# Anderson's bound from overlapping clusters, with boundary terms: 4 electrons in 4 orbitals of thioketene with its C1–C2 bond stretched to 2.30 Å

Thioketene (C₂H₂S, SMILES C=C=S, with its heavy atoms numbered from the left), with its C1–C2 bond stretched from 1.29 to 2.30 Å. It lies in the yz plane. Bond lengths in Å: C2–S 1.56. We keep 4 electrons in 4 atom-centred combinations of RHF/cc-pVDZ orbitals, and freeze the other 26. They are 1 = sp(C2), 2 = py(C2), 3 = py(S), 4 = pz(C1). Only the Coulomb integrals (pp|qq) and the larger exchange integrals (pq|pq) are kept, and the mean field of the others is included in h.

H = Σ h_pq E_pq + ½ Σ (pq|rs) (E_pq E_rs − δ_qr E_ps), where E_pq = a†_p↑ a_q↑ + a†_p↓ a_q↓. It is defined by these rounded integrals, in units of 10 millihartree, with h_pq = h_qp and (pq|rs) = (qp|rs) = (rs|pq). Any others are zero.
h11 = −187, h22 = −168, h33 = −132, h44 = −88, h14 = 16, h23 = −12
(11|11) = 68, (11|22) = 57, (11|33) = 25, (11|44) = 32, (22|22) = 62, (22|33) = 30, (22|44) = 25, (33|33) = 49, (33|44) = 15, (44|44) = 66
(12|12) = 9

Proved bounds are rounded outwards, and the gaps between them come from the printed numbers. Means, estimates and other approximate numbers below are rounded one at a time, so a list of them can miss its exact total in the last digit, and one that shows as zero may just be small. The bounds and gains that are used to compare choices come from unrounded coefficients, so a proof with rounded ones can differ from them. Choices that are combined are tuned again together, so their gains do not simply add.

The aim is to bound the lowest energy E of 4 electrons from below. If H is a sum of terms H_c on small clusters, and each has the lowest level e_c, then every H_c − e_c is a sum of squares, and E ≥ Σ e_c. Let z1 = E_11 − 1 be the excess of electrons in orbital 1, S1 its spin, T12 = E_12 + E_21 a hop and P12 = (E_12² + E_21²)/2 a pair hop, and so on.

## A trial state

For an upper bound use a Gutzwiller state ψ. Start from the determinant with these molecular orbitals, given as unnormalized combinations of orbitals 1 to 4:
two electrons in each of (10, 0, 0, −3) and (0, 3, 5, 0)
Expand it in occupations of the original orbitals, and multiply each term by g_p for every doubly occupied p, with g = (0.75, 0.65, 0.65, 0.75).
Summing exactly over its determinants gives ⟨z⟩ ≈ (0.75, −0.31, 0.31, −0.75) and E ≤ −452.69.

## Making H short-ranged

Choose a few clusters so that every hop and exchange integral lies in one, preferring those whose couplings are strong and share an orbital: A = {1, 2, 3} and B = {1, 2, 4}. We allow at most four clusters of three orbitals, and stop sooner if an extra one would add little in that respect.
In terms of the z, H has the constant −395.5, the linear terms −43.5 z1 − 29.5 z2 − 37.5 z3 + 17 z4, and the repulsion ½ Σ J_pq z_p z_q, with J_pq = (pp|qq) − ½ (pq|pq) for p ≠ q and J_pp = (pp|pp). An exchange integral also contributes (pq|pq)(P_pq − 2 S_p·S_q). The repulsion reaches beyond the clusters, so split it into a part that fits inside them and a long-ranged part W(z) that is a sum of squares when the charges add up to zero. The more is kept inside, the less is lost with W. Tuned numerically for clusters that share each term equally, and rounded, the part inside is
21.3 z1² + 7.8 z2² + 9.6 z3² + 32.8 z4² + 16.7 z1 z2 − 2.5 z1 z3 + 19.2 z1 z4 − 7.9 z2 z3 + 1.7 z2 z4
Exact elimination shows that the rest, W, is nonnegative for charges that add up to zero. So W(z − m) ≥ 0 for m = (0.7, −0.3, 0.3, −0.7), which is near ⟨z⟩ and has the same sum as z. Dropping that square leaves W(z) − W(z − m), which has at most a constant and terms that are linear in z. Since Σ z = 0, we can also take a tuned chemical potential μ = −20.9 from every linear term and put it in the constant, which matters because the number of electrons in a cluster is not fixed. Then
H ≥ −395.567 − 16.27 z1 − 2.4 z2 − 10.28 z3 + 44.09 z4 + 21.3 z1² + 7.8 z2² + 9.6 z3² + 32.8 z4² + 16.7 z1 z2 − 2.5 z1 z3 + 19.2 z1 z4 − 7.9 z2 z3 + 1.7 z2 z4 − 18 S1·S2 + 9 P12 + 16 T14 − 12 T23

## Equal shares

Divide each term about equally among the clusters that contain it:
HA = −8.1 z1 − 1.2 z2 − 10.28 z3 + 10.7 z1² + 3.9 z2² + 9.6 z3² + 8.3 z1 z2 − 9 S1·S2 + 4.5 P12 − 2.5 z1 z3 − 7.9 z2 z3 − 12 T23
HB = −8.17 z1 − 1.2 z2 + 44.09 z4 + 10.6 z1² + 3.9 z2² + 32.8 z4² + 8.4 z1 z2 − 9 S1·S2 + 4.5 P12 + 19.2 z1 z4 + 16 T14 + 1.7 z2 z4

| cluster | lowest level, rounded down, with its three best numbers of electrons |
| --- | --- |
| A | −16.73 with 3 (doublet); −16.64 with 4 (singlet); −7.43 with 5 (doublet) |
| B | −41.89 with 2 (singlet); −41.84 with 3 (doublet); −34.48 with 4 (singlet) |

So E ≥ −395.567 − 16.73 − 41.89 = −454.187.

## Where the clusters disagree

The bound can be low because we dropped a square, or because the separate ground states of the clusters fail to fit together into one state of all the electrons. To fit, they must at least agree about the orbitals that they share. We compare seven types of operator on those orbitals: charges, squared charges, products of charges, hops, spin couplings, pair hops and hops times charges, by which we mean (z_p + z_q) T_pq. Here are the means in those ground states, for up to three operators of each type, on which they differ most.

| operator | in each cluster | in ψ |
| --- | --- | --- |
| z1 | 0.00 in A, 0.76 in B | 0.75 |
| z2 | −0.14 in A, −0.99 in B | −0.31 |
| z1² | 0.00 in A, 0.79 in B | 0.76 |
| z2² | 0.31 in A, 1.00 in B | 0.40 |
| z1 z2 | 0.00 in A, −0.77 in B | −0.23 |
| S1·S2 | 0.09 in A, 0.00 in B | 0.00 |
| P12 | 0.00 in A, −0.11 in B | 0.00 |

Adding x times an operator to one cluster and taking it from another leaves the sum unchanged. To first order it raises the bound by x times the difference of the means, so it should be added where its mean is larger. But that holds only until another level of a cluster becomes its lowest, which can be almost at once, as tuning μ tends to leave two levels nearly tied. So the means are only a guide. Even operators that aren't in H can be moved.

Here is the bound when some types of operator may be moved in the best way, with μ and the split of the repulsion tuned again each time (computed, not proved). With exactly equal shares it is about −453.99, and all the types together would give about −453.34. To find which of them matter, add them one at a time, best first. Stop at four, or once all the rest would gain less than 1 millihartree or 8% of the remaining gap to the upper bound. Besides rounding, two things can make a proof fall short of these bounds: its tuning favours small coefficients, and leaves W a safety margin.

Alone: charges, −453.37; squared charges, −453.63; products of charges, −453.99; hops, −453.99; spin couplings, −453.98; pair hops, −453.82; hops times charges, −453.99. Take the charges.

## A second bound

Tuned again for that choice, and rounded, the part inside is
1.2 z2² + 20.9 z3² + 21.5 z4² − 11.2 z1 z2 − 12.5 z1 z3 − 13.3 z1 z4 − 3.3 z2 z3 − 16.2 z2 z4
Exact elimination shows that the new W is also nonnegative for charges that add up to zero. With the same m, and μ = −17.5,
H ≥ −395.607 − 17.97 z1 − 4.14 z2 − 12.08 z3 + 42.25 z4 + 1.2 z2² + 20.9 z3² + 21.5 z4² − 11.2 z1 z2 − 12.5 z1 z3 − 13.3 z1 z4 − 3.3 z2 z3 − 16.2 z2 z4 − 18 S1·S2 + 9 P12 + 16 T14 − 12 T23

Letting the charges move, and rounding, gives
HA = 1.7 z1 + 3.6 z2 − 12.08 z3 + 0.6 z2² + 20.9 z3² − 5.6 z1 z2 − 9 S1·S2 + 4.5 P12 − 12.5 z1 z3 − 3.3 z2 z3 − 12 T23
HB = −19.67 z1 − 7.74 z2 + 42.25 z4 + 0.6 z2² + 21.5 z4² − 5.6 z1 z2 − 9 S1·S2 + 4.5 P12 − 13.3 z1 z4 + 16 T14 − 16.2 z2 z4

| cluster | lowest level, rounded down, with its three best numbers of electrons |
| --- | --- |
| A | −16.88 with 2 (singlet); −16.84 with 3 (doublet); −16.86 with 4 (singlet) |
| B | −40.99 with 2 (singlet); −40.99 with 3 (doublet); −40.98 with 4 (singlet) |

So E ≥ −395.607 − 16.88 − 40.99 = −453.477.

The lower bound is at most 0.79 below the upper bound. Evaluating each nonnegative part in ψ shows where that slack lies.

| part | slack |
| --- | --- |
| the dropped square W(z − m) | 0.07 |
| cluster A, above its lowest level | 0.37 |
| cluster B, above its lowest level | 0.33 |
| rounding of the total and of the rows above | 0.02 |

## Result

So, rounding outwards, −453.48 ≤ E ≤ −452.69 is proved for this Hamiltonian. The window is 0.79 wide (about 7.9 millihartree). Diagonalizing in floating point gives E ≈ −453.34, which isn't part of the proof.

# The same method for 6 electrons in 5 orbitals of 2-azabutadiene with its C1–C2–N–C4 dihedral at 30°

2-azabutadiene (C₃H₅N, SMILES C=CN=C, with its heavy atoms numbered from the left), turned about its C2–N bond so that the dihedral C1–C2–N–C4 is 30° (from 52°). Bond lengths in Å: C1–C2 1.33; C2–N 1.37. We keep 6 electrons in 5 atom-centred combinations of RHF/6-31G orbitals, and freeze the other 24. They are 1 = sp(C2→N), 2 = sp(N→C2), 3 = sp(N), 4 = p(C1), 5 = p(C2). Only the Coulomb integrals (pp|qq) and the larger exchange integrals (pq|pq) are kept, and the mean field of the others is included in h. Off-diagonal elements of h that are smaller than 40 millihartree are dropped.

H = Σ h_pq E_pq + ½ Σ (pq|rs) (E_pq E_rs − δ_qr E_ps), where E_pq = a†_p↑ a_q↑ + a†_p↓ a_q↓. It is defined by these rounded integrals, in units of 10 millihartree, with h_pq = h_qp and (pq|rs) = (qp|rs) = (rs|pq). Any others are zero.
h11 = −261, h22 = −313, h33 = −280, h44 = −166, h55 = −226, h12 = −55, h13 = −9, h23 = −8, h35 = 6, h45 = −16
(11|11) = 81, (11|22) = 55, (11|33) = 38, (11|44) = 32, (11|55) = 61, (22|22) = 98, (22|33) = 66, (22|44) = 24, (22|55) = 40, (33|33) = 75, (33|44) = 20, (33|55) = 31, (44|44) = 59, (44|55) = 33, (55|55) = 61
(15|15) = 7, (23|23) = 5

The aim is to bound the lowest energy E of 6 electrons from below.

## A trial state

For an upper bound use a Gutzwiller state ψ. Start from the determinant with these molecular orbitals, given as unnormalized combinations of orbitals 1 to 5:
two electrons in each of (3, 4, 0, 0, 0), (0, 0, 20, 1, −1) and (0, 0, 0, 20, 13)
Expand it in occupations of the original orbitals, and multiply each term by g_p for every doubly occupied p, with g = (1, 0.75, 0.7, 0.45, 0.95).
Summing exactly over its determinants gives ⟨z⟩ ≈ (−0.12, 0.12, 0.99, 0.04, −0.03) and E ≤ −1021.65.

## Making H short-ranged

Choose a few clusters so that every hop and exchange integral lies in one, preferring those whose couplings are strong and share an orbital: A = {1, 2, 3}, B = {1, 2, 5} and C = {3, 4, 5}. We allow at most four clusters of three orbitals, and stop sooner if an extra one would add little in that respect.
In terms of the z, H has the constant −852, the linear terms −38 z1 − 81.5 z2 − 90 z3 − 27.5 z4 − 34 z5, and the repulsion ½ Σ J_pq z_p z_q, with J_pq = (pp|qq) − ½ (pq|pq) for p ≠ q and J_pp = (pp|pp). An exchange integral also contributes (pq|pq)(P_pq − 2 S_p·S_q). The repulsion reaches beyond the clusters, so split it into a part that fits inside them and a long-ranged part W(z) that is a sum of squares when the charges add up to zero. Tuned numerically for clusters that share each term equally, and rounded, the part inside is
10.9 z1² + 20.2 z2² + 0.4 z3² + 23.3 z4² + 0.9 z5² − 1.4 z1 z2 − 20.3 z1 z3 + 1.9 z1 z5 − 7.7 z2 z5 − 12.8 z3 z5 − 2.7 z4 z5
Exact elimination shows that the rest, W, is nonnegative for charges that add up to zero. So W(z − m) ≥ 0 for m = (−0.1, 0.1, 1, 0, 0), which is near ⟨z⟩ and has the same sum as z. Dropping that square leaves W(z) − W(z − m), which has at most a constant and terms that are linear in z. Since Σ z = 1, we can also take a tuned chemical potential μ = 4 from every linear term and put it in the constant, which matters because the number of electrons in a cluster is not fixed. Then
H ≥ −885.64 + 16.02 z1 − 21.88 z2 − 19.28 z3 − 12.3 z4 + 5.01 z5 + 10.9 z1² + 20.2 z2² + 0.4 z3² + 23.3 z4² + 0.9 z5² − 1.4 z1 z2 − 20.3 z1 z3 + 1.9 z1 z5 − 7.7 z2 z5 − 12.8 z3 z5 − 2.7 z4 z5 − 55 T12 − 9 T13 − 14 S1·S5 + 7 P15 − 8 T23 − 10 S2·S3 + 5 P23 + 6 T35 − 16 T45

## Equal shares

Divide each term about equally among the clusters that contain it:
HA = 8 z1 − 10.9 z2 − 9.6 z3 + 5.5 z1² + 10.1 z2² + 0.2 z3² − 0.7 z1 z2 − 27.5 T12 − 20.3 z1 z3 − 9 T13 − 8 T23 − 10 S2·S3 + 5 P23
HB = 8.02 z1 − 10.98 z2 + 2.5 z5 + 5.4 z1² + 10.1 z2² + 0.5 z5² − 0.7 z1 z2 − 27.5 T12 + 1.9 z1 z5 − 14 S1·S5 + 7 P15 − 7.7 z2 z5
HC = −9.68 z3 − 12.3 z4 + 2.51 z5 + 0.2 z3² + 23.3 z4² + 0.4 z5² − 12.8 z3 z5 + 6 T35 − 2.7 z4 z5 − 16 T45

| cluster | lowest level, rounded down, with its three best numbers of electrons |
| --- | --- |
| A | −54.42 with 2 (singlet); −54.2 with 3 (doublet); −56.96 with 4 (singlet) |
| B | −50.19 with 2 (singlet); −50.24 with 3 (doublet); −50.2 with 4 (singlet) |
| C | −24.57 with 3 (doublet); −32.57 with 4 (singlet); −28.25 with 5 (doublet) |

So E ≥ −885.64 − 56.96 − 50.24 − 32.57 = −1025.41.

## Where the clusters disagree

The bound can be low because we dropped a square, or because the separate ground states of the clusters fail to fit together into one state of all the electrons. Here are the means in those ground states, for up to three operators of each type, on which they differ most.

| operator | in each cluster | in ψ |
| --- | --- | --- |
| z1 | 0.02 in A, −0.25 in B | −0.12 |
| z2 | −0.02 in A, 0.25 in B | 0.12 |
| z3 | 1.00 in A, 0.93 in C | 0.99 |
| z2² | 0.43 in A, 0.47 in B | 0.44 |
| z3² | 1.00 in A, 0.93 in C | 0.99 |
| z5² | 0.00 in B, 0.33 in C | 0.31 |
| z1 z2 | −0.42 in A, −0.47 in B | −0.44 |
| T12 | 1.97 in A, 1.91 in B | 1.96 |
| S1·S2 | −0.43 in A, −0.40 in B | −0.42 |
| P12 | 0.42 in A, 0.39 in B | 0.42 |

Here is the bound when some types of operator may be moved in the best way, with μ and the split of the repulsion tuned again each time (computed, not proved). With exactly equal shares it is about −1025.28, and all the types together would give about −1022.40.

Alone: charges, −1022.48; squared charges, −1024.92; products of charges, −1025.19; hops, −1024.96; spin couplings, −1025.16; pair hops, −1025.24; hops times charges, −1025.28. Take the charges.

## A second bound

Tuned again for that choice, and rounded, the part inside is
9 z1² + 25.5 z2² + 7.7 z3² + 29 z4² + 0.8 z5² − 23.2 z1 z3 − 3.7 z1 z5 + 10.3 z2 z3 − 13.2 z2 z5 − 10.2 z3 z4 − 28.4 z3 z5 + 2.8 z4 z5
Exact elimination shows that the new W is also nonnegative for charges that add up to zero. With the same m, and μ = 6.4,
H ≥ −874.6 + 16 z1 − 35.5 z2 − 37.6 z3 − 4.5 z4 + 18.2 z5 + 9 z1² + 25.5 z2² + 7.7 z3² + 29 z4² + 0.8 z5² − 23.2 z1 z3 − 3.7 z1 z5 + 10.3 z2 z3 − 13.2 z2 z5 − 10.2 z3 z4 − 28.4 z3 z5 + 2.8 z4 z5 − 55 T12 − 9 T13 − 14 S1·S5 + 7 P15 − 8 T23 − 10 S2·S3 + 5 P23 + 6 T35 − 16 T45

Letting the charges move, and rounding, gives
HA = 21.1 z1 − 20.5 z2 − 18.8 z3 + 4.5 z1² + 12.8 z2² + 3.9 z3² − 27.5 T12 − 23.2 z1 z3 − 9 T13 + 10.3 z2 z3 − 8 T23 − 10 S2·S3 + 5 P23
HB = −5.1 z1 − 15 z2 + 1.3 z5 + 4.5 z1² + 12.7 z2² + 0.4 z5² − 27.5 T12 − 3.7 z1 z5 − 14 S1·S5 + 7 P15 − 13.2 z2 z5
HC = −18.8 z3 − 4.5 z4 + 16.9 z5 + 3.8 z3² + 29 z4² + 0.4 z5² − 10.2 z3 z4 − 28.4 z3 z5 + 6 T35 + 2.8 z4 z5 − 16 T45

| cluster | lowest level, rounded down, with its three best numbers of electrons |
| --- | --- |
| A | −62.37 with 2 (singlet); −62.53 with 3 (doublet); −62.48 with 4 (singlet) |
| B | −48.07 with 2 (singlet); −48.09 with 3 (doublet); −48.12 with 4 (singlet) |
| C | −25.91 with 1 (doublet); −37.33 with 4 (singlet); −33.92 with 5 (doublet) |

So E ≥ −874.6 − 62.53 − 48.12 − 37.33 = −1022.58.

The lower bound is at most 0.93 below the upper bound.

| part | slack |
| --- | --- |
| the dropped square W(z − m) | 0.00 |
| cluster A, above its lowest level | 0.33 |
| cluster B, above its lowest level | 0.53 |
| cluster C, above its lowest level | 0.06 |
| rounding of the total and of the rows above | 0.01 |

## Result

So −1022.58 ≤ E ≤ −1021.65 is proved for this Hamiltonian. The window is 0.93 wide (about 9.3 millihartree). Diagonalizing in floating point gives E ≈ −1022.03, which isn't part of the proof.

# The same method for 8 electrons in 6 orbitals of the molecule C=NNC

The molecule C₂H₆N₂ (SMILES C=NNC, with its heavy atoms numbered from the left). Bond lengths in Å: C1–N2 1.26; C1–H5 1.07. We keep 8 electrons in 6 atom-centred combinations of RHF/cc-pVDZ orbitals, and freeze the other 24. They are 1 = sp(C1→H5), 2 = s(H5), 3 = sp(N2), 4 = sp(N3), 5 = p(C1), 6 = p(N2). Only the Coulomb integrals (pp|qq) and the larger exchange integrals (pq|pq) are kept, and the mean field of the others is included in h. Off-diagonal elements of h that are smaller than 40 millihartree are dropped.

H = Σ h_pq E_pq + ½ Σ (pq|rs) (E_pq E_rs − δ_qr E_ps), where E_pq = a†_p↑ a_q↑ + a†_p↓ a_q↓. It is defined by these rounded integrals, in units of 10 millihartree, with h_pq = h_qp and (pq|rs) = (qp|rs) = (rs|pq). Any others are zero.
h11 = −300, h22 = −230, h33 = −345, h44 = −267, h55 = −280, h66 = −337, h12 = −42, h13 = −6, h46 = −14, h56 = −16
(11|11) = 82, (11|22) = 51, (11|33) = 31, (11|44) = 20, (11|55) = 60, (11|66) = 34, (22|22) = 80, (22|33) = 24, (22|44) = 16, (22|55) = 38, (22|66) = 25, (33|33) = 76, (33|44) = 32, (33|55) = 32, (33|66) = 65, (44|44) = 71, (44|55) = 22, (44|66) = 34, (55|55) = 60, (55|66) = 36, (66|66) = 75
(15|15) = 7, (36|36) = 7

The aim is to bound the lowest energy E of 8 electrons from below.

## A trial state

For an upper bound use a Gutzwiller state ψ. Start from the determinant with these molecular orbitals, given as unnormalized combinations of orbitals 1 to 6:
two electrons in each of (25, 24, 0, 0, 0, 0), (1, −1, 50, 0, 0, 0), (0, 0, 0, 50, −7, 6) and (0, 0, 0, 2, 50, 35)
Expand it in occupations of the original orbitals, and multiply each term by g_p for every doubly occupied p, with g = (0.95, 0.75, 0.7, 0.6, 0.45, 0.9).
Summing exactly over its determinants gives ⟨z⟩ ≈ (0.13, −0.13, 1.00, 0.90, 0.05, 0.06) and E ≤ −1471.26.

## Making H short-ranged

Choose a few clusters so that every hop and exchange integral lies in one, preferring those whose couplings are strong and share an orbital: A = {1, 2, 3}, B = {1, 2, 5}, C = {3, 5, 6} and D = {4, 5, 6}. We allow at most four clusters of three orbitals, and stop sooner if an extra one would add little in that respect.
In terms of the z, H has the constant −1246, the linear terms −66.5 z1 − 36 z2 − 126.5 z3 − 107.5 z4 − 65.5 z5 − 109 z6, and the repulsion ½ Σ J_pq z_p z_q, with J_pq = (pp|qq) − ½ (pq|pq) for p ≠ q and J_pp = (pp|pp). An exchange integral also contributes (pq|pq)(P_pq − 2 S_p·S_q). The repulsion reaches beyond the clusters, so split it into a part that fits inside them and a long-ranged part W(z) that is a sum of squares when the charges add up to zero. Tuned numerically for clusters that share each term equally, and rounded, the part inside is
27.4 z1² + 30 z2² + 3.7 z3² + 26 z4² + 8.3 z5² + 10.2 z6² + 28.6 z1 z2 − 13.6 z1 z3 + 31.8 z1 z5 − 13.3 z2 z3 + 21.4 z2 z5 − 6.3 z3 z5 + 9.7 z3 z6 − 4.2 z4 z5 + 2.8 z4 z6 − 11.4 z5 z6
Exact elimination shows that the rest, W, is nonnegative for charges that add up to zero. So W(z − m) ≥ 0 for m = (0.1, −0.1, 1, 0.9, 0, 0.1), which is near ⟨z⟩ and has the same sum as z. Dropping that square leaves W(z) − W(z − m), which has at most a constant and terms that are linear in z. Since Σ z = 2, we can also take a tuned chemical potential μ = 7.1 from every linear term and put it in the constant, which matters because the number of electrons in a cluster is not fixed. Then
H ≥ −1312.048 − 7.12 z1 + 11.34 z2 − 30.29 z3 − 61.98 z4 − 5.17 z5 − 29.86 z6 + 27.4 z1² + 30 z2² + 3.7 z3² + 26 z4² + 8.3 z5² + 10.2 z6² + 28.6 z1 z2 − 13.6 z1 z3 + 31.8 z1 z5 − 13.3 z2 z3 + 21.4 z2 z5 − 6.3 z3 z5 + 9.7 z3 z6 − 4.2 z4 z5 + 2.8 z4 z6 − 11.4 z5 z6 − 42 T12 − 6 T13 − 14 S1·S5 + 7 P15 − 14 S3·S6 + 7 P36 − 14 T46 − 16 T56

## Equal shares

Divide each term about equally among the clusters that contain it:
HA = −3.6 z1 + 5.7 z2 − 15.1 z3 + 13.7 z1² + 15 z2² + 1.9 z3² + 14.3 z1 z2 − 21 T12 − 13.6 z1 z3 − 6 T13 − 13.3 z2 z3
HB = −3.52 z1 + 5.64 z2 − 1.7 z5 + 13.7 z1² + 15 z2² + 2.8 z5² + 14.3 z1 z2 − 21 T12 + 31.8 z1 z5 − 14 S1·S5 + 7 P15 + 21.4 z2 z5
HC = −15.19 z3 − 1.7 z5 − 14.9 z6 + 1.8 z3² + 2.8 z5² + 5.1 z6² − 6.3 z3 z5 + 9.7 z3 z6 − 14 S3·S6 + 7 P36 − 5.7 z5 z6 − 8 T56
HD = −61.98 z4 − 1.77 z5 − 14.96 z6 + 26 z4² + 2.7 z5² + 5.1 z6² − 4.2 z4 z5 + 2.8 z4 z6 − 14 T46 − 5.7 z5 z6 − 8 T56

| cluster | lowest level, rounded down, with its three best numbers of electrons |
| --- | --- |
| A | −37.13 with 3 (doublet); −50.08 with 4 (singlet); −33.12 with 5 (doublet) |
| B | −34.92 with 2 (singlet); −36.6 with 3 (doublet); −34.68 with 4 (singlet) |
| C | −24.5 with 4 (singlet); −24.44 with 5 (doublet); −24.39 with 6 (singlet) |
| D | −51.91 with 4 (singlet); −51.82 with 5 (doublet); −52.01 with 6 (singlet) |

So E ≥ −1312.048 − 50.08 − 36.6 − 24.5 − 52.01 = −1475.238.

## Where the clusters disagree

The bound can be low because we dropped a square, or because the separate ground states of the clusters fail to fit together into one state of all the electrons. Here are the means in those ground states, for up to three operators of each type, on which they differ most.

| operator | in each cluster | in ψ |
| --- | --- | --- |
| z5 | 0.00 in B, 0.12 in C, 1.00 in D | 0.05 |
| z6 | −0.08 in C, 1.00 in D | 0.06 |
| z5² | 0.00 in B, 0.34 in C, 1.00 in D | 0.29 |
| z6² | 0.34 in C, 1.00 in D | 0.33 |
| z5 z6 | −0.31 in C, 1.00 in D | −0.26 |
| T56 | 1.82 in C, 0.00 in D | 1.72 |
| S5·S6 | −0.49 in C, 0.00 in D | −0.48 |
| P56 | 0.31 in C, 0.00 in D | 0.26 |

Here is the bound when some types of operator may be moved in the best way, with μ and the split of the repulsion tuned again each time (computed, not proved). With exactly equal shares it is about −1475.05, and all the types together would give about −1472.84.

Alone: charges, −1473.57; squared charges, −1473.81; products of charges, −1475.05; hops, −1475.04; spin couplings, −1475.04; pair hops, −1475.05; hops times charges, −1474.97. Take the charges.

Adding next: squared charges, −1473.16; products of charges, −1473.56; hops, −1473.52; spin couplings, −1473.56; pair hops, −1473.56; hops times charges, −1473.44. Take the squared charges.

Adding next: products of charges, −1473.13; hops, −1472.95; spin couplings, −1473.08; pair hops, −1473.03; hops times charges, −1473.13. Take the hops.

## A second bound

Tuned again for that choice, and rounded, the part inside is
31.7 z1² + 35.7 z2² + 13.8 z3² + 23.7 z4² + 8.2 z5² + 11.1 z6² + 38.7 z1 z2 − 1.4 z1 z3 + 26.6 z1 z5 + 16.7 z2 z5 − 13.9 z3 z5 + 11.1 z3 z6 − 7.3 z4 z5 + 0.9 z4 z6 − 12 z5 z6
Exact elimination shows that the new W is also nonnegative for charges that add up to zero. With the same m, and μ = 5.9,
H ≥ −1306.344 − 17.97 z1 − 0.63 z2 − 49.32 z3 − 56.45 z4 + 6.53 z5 − 28.53 z6 + 31.7 z1² + 35.7 z2² + 13.8 z3² + 23.7 z4² + 8.2 z5² + 11.1 z6² + 38.7 z1 z2 − 1.4 z1 z3 + 26.6 z1 z5 + 16.7 z2 z5 − 13.9 z3 z5 + 11.1 z3 z6 − 7.3 z4 z5 + 0.9 z4 z6 − 12 z5 z6 − 42 T12 − 6 T13 − 14 S1·S5 + 7 P15 − 14 S3·S6 + 7 P36 − 14 T46 − 16 T56

Letting the charges, squared charges and hops move, and rounding, gives
HA = 13.1 z1 + 14.8 z2 − 23.5 z3 + 15.8 z1² + 7.7 z2² − 5.1 z3² + 19.4 z1 z2 − 6 T12 − 1.4 z1 z3 − 6 T13
HB = −31.07 z1 − 15.43 z2 − 1.4 z5 + 15.9 z1² + 28 z2² + 0.4 z5² + 19.3 z1 z2 − 36 T12 + 26.6 z1 z5 − 14 S1·S5 + 7 P15 + 16.7 z2 z5
HC = −25.82 z3 + 5.8 z5 − 18.2 z6 + 18.9 z3² + 8.1 z5² + 2.8 z6² − 13.9 z3 z5 + 11.1 z3 z6 − 14 S3·S6 + 7 P36 − 6 z5 z6 − 8.8 T56
HD = −56.45 z4 + 2.13 z5 − 10.33 z6 + 23.7 z4² − 0.3 z5² + 8.3 z6² − 7.3 z4 z5 + 0.9 z4 z6 − 14 T46 − 6 z5 z6 − 7.2 T56

| cluster | lowest level, rounded down, with its three best numbers of electrons |
| --- | --- |
| A | −19.98 with 2 (singlet); −39.49 with 3 (doublet); −39.51 with 4 (singlet) |
| B | −62.24 with 2 (singlet); −62.31 with 3 (doublet); −62.15 with 4 (singlet) |
| C | −18.13 with 3 (doublet); −18.14 with 4 (singlet); −18.13 with 5 (doublet) |
| D | −46.89 with 4 (singlet); −46.99 with 5 (doublet); −45.35 with 6 (singlet) |

So E ≥ −1306.344 − 39.51 − 62.31 − 18.14 − 46.99 = −1473.294.

The lower bound is at most 2.04 below the upper bound.

| part | slack |
| --- | --- |
| the dropped square W(z − m) | 1.05 |
| cluster A, above its lowest level | 0.10 |
| cluster B, above its lowest level | 0.58 |
| cluster C, above its lowest level | 0.15 |
| cluster D, above its lowest level | 0.15 |
| rounding of the total and of the rows above | 0.01 |

## Result

So, rounding outwards, −1473.30 ≤ E ≤ −1471.26 is proved for this Hamiltonian. The window is 2.04 wide (about 20 millihartree). Diagonalizing in floating point gives E ≈ −1471.63, which isn't part of the proof.

# The same method for 6 electrons in 5 orbitals of the singlet [OH][Ge][F] with its O–H bond stretched to 2.50 Å

The singlet FGeHO (SMILES [OH][Ge][F]), with its O–H bond stretched from 0.96 to 2.50 Å. Bond lengths in Å: O–Ge 1.74. We keep 6 electrons in 5 atom-centred combinations of RHF/def2-SVP orbitals, and freeze the other 44. They are 1 = sp(O→Ge), 2 = sp(Ge→O), 3 = p(O→H), 4 = s(H), 5 = pz(O). Only the Coulomb integrals (pp|qq) and the larger exchange integrals (pq|pq) are kept, and the mean field of the others is included in h. Off-diagonal elements of h that are smaller than 40 millihartree are dropped.

H = Σ h_pq E_pq + ½ Σ (pq|rs) (E_pq E_rs − δ_qr E_ps), where E_pq = a†_p↑ a_q↑ + a†_p↓ a_q↓. It is defined by these rounded integrals, in units of 5 millihartree, with h_pq = h_qp and (pq|rs) = (qp|rs) = (rs|pq). Any others are zero.
h11 = −804, h22 = −372, h33 = −675, h44 = −306, h55 = −670, h12 = −68, h13 = 9, h23 = 25, h34 = −12
(11|11) = 197, (11|22) = 78, (11|33) = 144, (11|44) = 44, (11|55) = 142, (22|22) = 81, (22|33) = 67, (22|44) = 34, (22|55) = 67, (33|33) = 144, (33|44) = 45, (33|55) = 128, (44|44) = 119, (44|55) = 42, (55|55) = 138
(13|13) = 18, (15|15) = 17, (35|35) = 7

The aim is to bound the lowest energy E of 6 electrons from below.

## A trial state

For an upper bound use a Gutzwiller state ψ. Start from the determinant with these molecular orbitals, given as unnormalized combinations of orbitals 1 to 5:
two electrons in each of (25, 11, −4, 5, 0), (−7, −8, 24, 50, 0) and (0, 0, 0, 0, 1)
Expand it in occupations of the original orbitals, and multiply each term by g_p for every doubly occupied p, with g = (0.9, 0.8, 0.85, 0.1, 1).
Summing exactly over its determinants gives ⟨z⟩ ≈ (0.63, −0.63, 0.04, −0.04, 1.00) and E ≤ −2402.94.

## Making H short-ranged

Choose a few clusters so that every hop and exchange integral lies in one, preferring those whose couplings are strong and share an orbital: A = {1, 2, 3}, B = {1, 2, 5}, C = {1, 3, 4} and D = {1, 3, 5}. We allow at most four clusters of three orbitals, and stop sooner if an extra one would add little in that respect.
In terms of the z, H has the constant −2057, the linear terms −315 z1 − 85.5 z2 − 231.5 z3 − 81.5 z4 − 234 z5, and the repulsion ½ Σ J_pq z_p z_q, with J_pq = (pp|qq) − ½ (pq|pq) for p ≠ q and J_pp = (pp|pp). An exchange integral also contributes (pq|pq)(P_pq − 2 S_p·S_q). The repulsion reaches beyond the clusters, so split it into a part that fits inside them and a long-ranged part W(z) that is a sum of squares when the charges add up to zero. Tuned numerically for clusters that share each term equally, and rounded, the part inside is
20.8 z1² + 10.1 z2² + 8.5 z3² + 51.3 z4² + 13.9 z5² − 29.6 z1 z2 − 5.6 z1 z3 − 34.4 z1 z4 + 4.4 z1 z5 − 25.3 z2 z3 − 12.2 z2 z5 − 15.5 z3 z4 + 7.6 z3 z5
Exact elimination shows that the rest, W, is nonnegative for charges that add up to zero. So W(z − m) ≥ 0 for m = (0.6, −0.6, 0, 0, 1), which is near ⟨z⟩ and has the same sum as z. Dropping that square leaves W(z) − W(z − m), which has at most a constant and terms that are linear in z. Since Σ z = 1, we can also take a tuned chemical potential μ = −64 from every linear term and put it in the constant, which matters because the number of electrons in a cluster is not fixed. Then
H ≥ −2206.22 − 93.22 z1 + 85.78 z2 − 21.62 z3 + 51.14 z4 − 29.86 z5 + 20.8 z1² + 10.1 z2² + 8.5 z3² + 51.3 z4² + 13.9 z5² − 29.6 z1 z2 − 5.6 z1 z3 − 34.4 z1 z4 + 4.4 z1 z5 − 25.3 z2 z3 − 12.2 z2 z5 − 15.5 z3 z4 + 7.6 z3 z5 − 68 T12 + 9 T13 − 36 S1·S3 + 18 P13 − 34 S1·S5 + 17 P15 + 25 T23 − 12 T34 − 14 S3·S5 + 7 P35

## Equal shares

Divide each term about equally among the clusters that contain it:
HA = −23.3 z1 + 42.9 z2 − 7.2 z3 + 5.2 z1² + 5 z2² + 2.8 z3² − 14.8 z1 z2 − 34 T12 − 1.9 z1 z3 + 3 T13 − 12 S1·S3 + 6 P13 − 25.3 z2 z3 + 25 T23
HB = −23.3 z1 + 42.88 z2 − 14.9 z5 + 5.2 z1² + 5.1 z2² + 7 z5² − 14.8 z1 z2 − 34 T12 + 2.2 z1 z5 − 17 S1·S5 + 8.5 P15 − 12.2 z2 z5
HC = −23.3 z1 − 7.2 z3 + 51.14 z4 + 5.2 z1² + 2.8 z3² + 51.3 z4² − 1.9 z1 z3 + 3 T13 − 12 S1·S3 + 6 P13 − 34.4 z1 z4 − 15.5 z3 z4 − 12 T34
HD = −23.32 z1 − 7.22 z3 − 14.96 z5 + 5.2 z1² + 2.9 z3² + 6.9 z5² − 1.8 z1 z3 + 3 T13 − 12 S1·S3 + 6 P13 + 2.2 z1 z5 − 17 S1·S5 + 8.5 P15 + 7.6 z3 z5 − 14 S3·S5 + 7 P35

| cluster | lowest level, rounded down, with its three best numbers of electrons |
| --- | --- |
| A | −90.14 with 2 (singlet); −90.14 with 3 (doublet); −86 with 4 (singlet) |
| B | −65.77 with 2 (singlet); −77.61 with 3 (doublet); −77.55 with 4 (singlet) |
| C | −15.3 with 3 (doublet); −26.81 with 4 (singlet); −26.3 with 5 (doublet) |
| D | −24.39 with 4 (singlet); −24.44 with 5 (doublet); −22.5 with 6 (singlet) |

So E ≥ −2206.22 − 90.14 − 77.61 − 26.81 − 24.44 = −2425.22.

## Where the clusters disagree

The bound can be low because we dropped a square, or because the separate ground states of the clusters fail to fit together into one state of all the electrons. Here are the means in those ground states, for up to three operators of each type, on which they differ most.

| operator | in each cluster | in ψ |
| --- | --- | --- |
| z1 | 0.50 in A, 0.59 in B, 0.98 in C, 0.98 in D | 0.63 |
| z3 | −0.84 in A, 0.09 in C, 0.02 in D | 0.04 |
| z5 | 0.00 in B, 1.00 in D | 1.00 |
| z1² | 0.60 in A, 0.64 in B, 0.98 in C, 0.98 in D | 0.67 |
| z3² | 0.84 in A, 0.13 in C, 0.02 in D | 0.15 |
| z5² | 0.00 in B, 1.00 in D | 1.00 |
| z1 z2 | −0.57 in A, −0.64 in B | −0.64 |
| T12 | 1.42 in A, 1.61 in B | 1.44 |
| S1·S2 | −0.20 in A, −0.27 in B | −0.21 |
| P12 | 0.21 in A, 0.27 in B | 0.20 |
| (z1 + z2) T12 | −0.12 in A, 0.00 in B | 0.00 |
| z1 z3 | −0.53 in A, 0.07 in C, 0.00 in D | −0.01 |
| T13 | −0.97 in A, −0.26 in C, −0.30 in D | −0.20 |
| S1·S3 | −0.10 in A, 0.00 in C, 0.00 in D | 0.02 |
| P13 | 0.05 in A, 0.00 in C, 0.00 in D | −0.02 |
| (z1 + z3) T13 | 0.18 in A, −0.25 in C, −0.30 in D | −0.26 |
| z1 z5 | 0.00 in B, 0.98 in D | 0.63 |

Here is the bound when some types of operator may be moved in the best way, with μ and the split of the repulsion tuned again each time (computed, not proved). With exactly equal shares it is about −2425.05, and all the types together would give about −2403.86.

Alone: charges, −2410.82; squared charges, −2414.70; products of charges, −2420.09; hops, −2422.71; spin couplings, −2422.98; pair hops, −2424.30; hops times charges, −2424.66. Take the charges.

Adding next: squared charges, −2410.16; products of charges, −2409.34; hops, −2406.70; spin couplings, −2408.64; pair hops, −2410.40; hops times charges, −2410.66. Take the hops.

Adding next: squared charges, −2405.34; products of charges, −2405.88; spin couplings, −2404.97; pair hops, −2405.94; hops times charges, −2406.56. Take the spin couplings.

Adding next: squared charges, −2404.26; products of charges, −2404.80; pair hops, −2404.70; hops times charges, −2404.72. Take the squared charges.

## A second bound

Tuned again for that choice, and rounded, the part inside is
34.2 z1² + 3.4 z2² + 1.2 z3² + 62.5 z4² + 23.3 z5² − 23.3 z1 z2 − 17.2 z1 z4 + 24.1 z1 z5 − 40.8 z2 z3 − 15.1 z2 z5 − 22.7 z3 z4 + 8.7 z3 z5
Exact elimination shows that the new W is also nonnegative for charges that add up to zero. With the same m, and μ = −60.5,
H ≥ −2179.616 − 128.72 z1 + 73.36 z2 − 38.88 z3 + 37.32 z4 − 65.72 z5 + 34.2 z1² + 3.4 z2² + 1.2 z3² + 62.5 z4² + 23.3 z5² − 23.3 z1 z2 − 17.2 z1 z4 + 24.1 z1 z5 − 40.8 z2 z3 − 15.1 z2 z5 − 22.7 z3 z4 + 8.7 z3 z5 − 68 T12 + 9 T13 − 36 S1·S3 + 18 P13 − 34 S1·S5 + 17 P15 + 25 T23 − 12 T34 − 14 S3·S5 + 7 P35

Letting the charges, hops, spin couplings and squared charges move, and rounding, gives
HA = −78.6 z1 + 43.8 z2 − 24.9 z3 + 11.9 z1² − 7.4 z2² + 1.2 z3² − 11.7 z1 z2 − 53.6 T12 + 34.5 S1·S2 + 8.9 T13 − 32.9 S1·S3 + 6 P13 − 40.8 z2 z3 + 25 T23
HB = −30.4 z1 + 29.56 z2 − 32.9 z5 + 15.8 z1² + 10.8 z2² + 11.7 z5² − 11.6 z1 z2 − 14.4 T12 − 34.5 S1·S2 + 12.1 z1 z5 − 17 S1·S5 + 8.5 P15 − 15.1 z2 z5
HC = −3.4 z1 − 3.2 z3 + 37.32 z4 + 2.2 z1² − 2.1 z3² + 62.5 z4² + 0.1 T13 − 3.1 S1·S3 + 6 P13 − 17.2 z1 z4 − 22.7 z3 z4 − 12 T34
HD = −16.32 z1 − 10.78 z3 − 32.82 z5 + 4.3 z1² + 2.1 z3² + 11.6 z5² + 6 P13 + 12 z1 z5 − 17 S1·S5 + 8.5 P15 + 8.7 z3 z5 − 14 S3·S5 + 7 P35

| cluster | lowest level, rounded down, with its three best numbers of electrons |
| --- | --- |
| A | −165.42 with 2 (singlet); −165.49 with 3 (doublet); −165.47 with 4 (singlet) |
| B | −29.94 with 3 (doublet); −29.91 with 4 (singlet); −29.83 with 5 (doublet) |
| C | −8.07 with 3 (doublet); −8.08 with 4 (singlet); −8.11 with 5 (doublet) |
| D | −21.28 with 4 (singlet); −21.24 with 5 (doublet); −21.22 with 6 (singlet) |

So E ≥ −2179.616 − 165.49 − 29.94 − 8.11 − 21.28 = −2404.436.

The lower bound is at most 1.50 below the upper bound.

| part | slack |
| --- | --- |
| the dropped square W(z − m) | 0.04 |
| cluster A, above its lowest level | 0.45 |
| cluster B, above its lowest level | 0.08 |
| cluster C, above its lowest level | 0.58 |
| cluster D, above its lowest level | 0.34 |
| rounding of the total and of the rows above | 0.01 |

## Result

So, rounding outwards, −2404.44 ≤ E ≤ −2402.94 is proved for this Hamiltonian. The window is 1.50 wide (about 7.5 millihartree). Diagonalizing in floating point gives E ≈ −2403.73, which isn't part of the proof.